Is there a gap in a qutrit chain with the moves 01 ↔ 20 and 11 ↔ 21?

Each site of an infinite chain has the states |0⟩, |1⟩, |2⟩, and H = Σhᵢ, where hᵢ acts on 2 consecutive sites as P₁ + P₂ + (1/2)P₃, with orthogonal projectors on
P₁: 2|01⟩ − |20⟩
P₂: 2|11⟩ − |21⟩
P₃: the span of |10⟩, |12⟩, |22⟩
Bound Δ, the infimum of the positive spectrum over all finite defects and domain walls between zero-energy states.

All bounds are rounded outwards (lower ones down, upper ones up). The percentage width comes from the printed bounds.

The moves conserve the count N(1) + N(2). Up to period 3, the repeating pattern on which no term acts is 0.

Upper bounds. H maps a finite defect in such patterns only to other shapes and positions of it, and any positive level among these is at least Δ. A search of hundreds of defects for low levels gave these examples:
- …000 11 000…, …000 21 000…, …000 201 000… and …000 22 000… form a closed class, which stays in place. On it 10H = [[21,−4,−4,0], [−4,7,0,0], [−4,0,15,−4], [0,0,−4,7]]. Here the lowest level is 1/2.
- …000 12 000…, …000 202 000…, …000 101 000… and …000 2001 000… form a closed class, which stays in place. On it 10H = [[15,−4,−4,0], [−4,4,0,−4], [−4,0,26,−4], [0,−4,−4,15]]. Here the lowest level is (15 − √185)/10 ≤ 0.1399.
- …000 1 000… and …000 2 000… form a closed class, which stays in place. On it 10H = [[13,−4], [−4,2]]. Here the lowest level is (15 − √185)/20 ≤ 0.0699265.

On 3 sites, h₁+h₂ splits the strings on which it acts into connected classes:
001 020: [[4,−2], [−2,1]]/5, eigenvalues 0, 1
010 200 (and 1 more with this spectrum): [[13,−4], [−4,2]]/10, characteristic polynomial 10x² − 15x + 1, eigenvalues (15 − √185)/20, (15 + √185)/20
011 021 201 220: [[16,−4,−4,0], [−4,2,0,0], [−4,0,10,−4], [0,0,−4,7]]/10, characteristic polynomial 250x⁴ − 875x³ + 900x² − 275x + 16, eigenvalues 0.0755, 0.395, 1.13, 1.90
022 (and 2 more with this spectrum): 1/2
101 120 (and 2 more with this spectrum): [[13,−4], [−4,7]]/10, eigenvalues 1/2, 3/2
111 121 211 221: [[16,−4,−4,0], [−4,7,0,0], [−4,0,10,−4], [0,0,−4,7]]/10, characteristic polynomial (10x² − 15x + 4)(10x² − 25x + 11), eigenvalues (15 − √65)/20, (25 − √185)/20, (15 + √65)/20, (25 + √185)/20
122 (and 1 more with this spectrum): 1

A short certificate, checked exactly, is M = 0.814{h₁,h₂} + 0.186{h₂,h₃} + {h₁,h₃} + ΣᵢΣ_P aᵢ(P) g(P) Pᵢ ≥ 0, where h = Σg(P) P:
projector | g | a₁, a₂, a₃ | g − Σa
P₁ | 1 | 0.725, 0.176, 0.046 | 0.053
P₂ | 1 | −0.996, 0.7, 1.243 | 0.053
P₃ | 1/2 | 0.001, 0.367, 0.079 | 0.053
The anticommutators have total weight 1 at each distance up to 2, as in H², and farther terms commute and have products ≥ 0. So the translates of M add up to at most H² − 0.053H, and Δ ≥ 0.053.

Lower bounds. Let εₘ be the least nonzero level of m consecutive terms with open ends. Terms more than 1 apart commute, so their products are ≥ 0, and ‖h‖ ≤ 1. Squaring the block and adding its translates, as Knabe did, then gives Δ ≥ (mεₘ − 1)/(m − 1), which no length below makes positive. Gosset and Mozgunov's weights j(m + 1 − j) on the terms give (75/77)(ε₈ − 1/15) at m = 8. More flexibly, a semidefinite program makes Σᵢⱼhᵢhⱼ/(m − |i − j|) − γΣhᵢ/m + Y⊗1 − 1⊗Y ≥ 0 on the block, where Y acts on the excited states of m − 1 terms, within each class of strings that they connect. Over all translates Y cancels and only distant products are missing, so H² ≥ γH and Δ ≥ γ.
m | largest matrix | εₘ ≥ | in the class of | Gosset–Mozgunov | unknowns in Y | γ | seconds
2 | 4 | 0.0699 | 010 | none | 5 | fails (≈ −0.28) | 0.03
3 | 8 | 0.0699 | 0010 | none | 41 | 0.0699264 | 0.1
4 | 16 | 0.0699 | 00010 | none | – | not run | 0.05
5 | 32 | 0.0699 | 000010 | none | – | not run | 0.1
6 | 64 | 0.0699 | 0000010 | none | – | not run | 0.3
7 | 128 | 0.0699 | 00000010 | none | – | not run | 0.7
8 | 256 | 0.0699 | 000000010 | 0.00314 | – | not run | 2

What mattered at m = 3. Each version of that inequality is limited by a worst block state (uncertified), whose products at distance 0, 1, … add up to about the best γ, in units of its energy. With Y = 0 it has ≈0, 51, 49% of its energy on successive terms, whereas Y forces equal shares.
version | % of its energy in the leading parts of h | products by distance | γ
Y = 0 | P₁: 60, P₂: 36, P₃: 4 | 0.980, −1.352, ≈0 | none
no products beyond distance 1 | P₃: 68, P₁: 32 | 0.6581, −0.5882 | 0.0699264
full | P₃: 68, P₁: 32 | 0.6581, −0.5882, ≈0 | 0.0699264

So 0.0699264 ≤ Δ ≤ 0.0699265, a width of under 0.001% of the upper bound.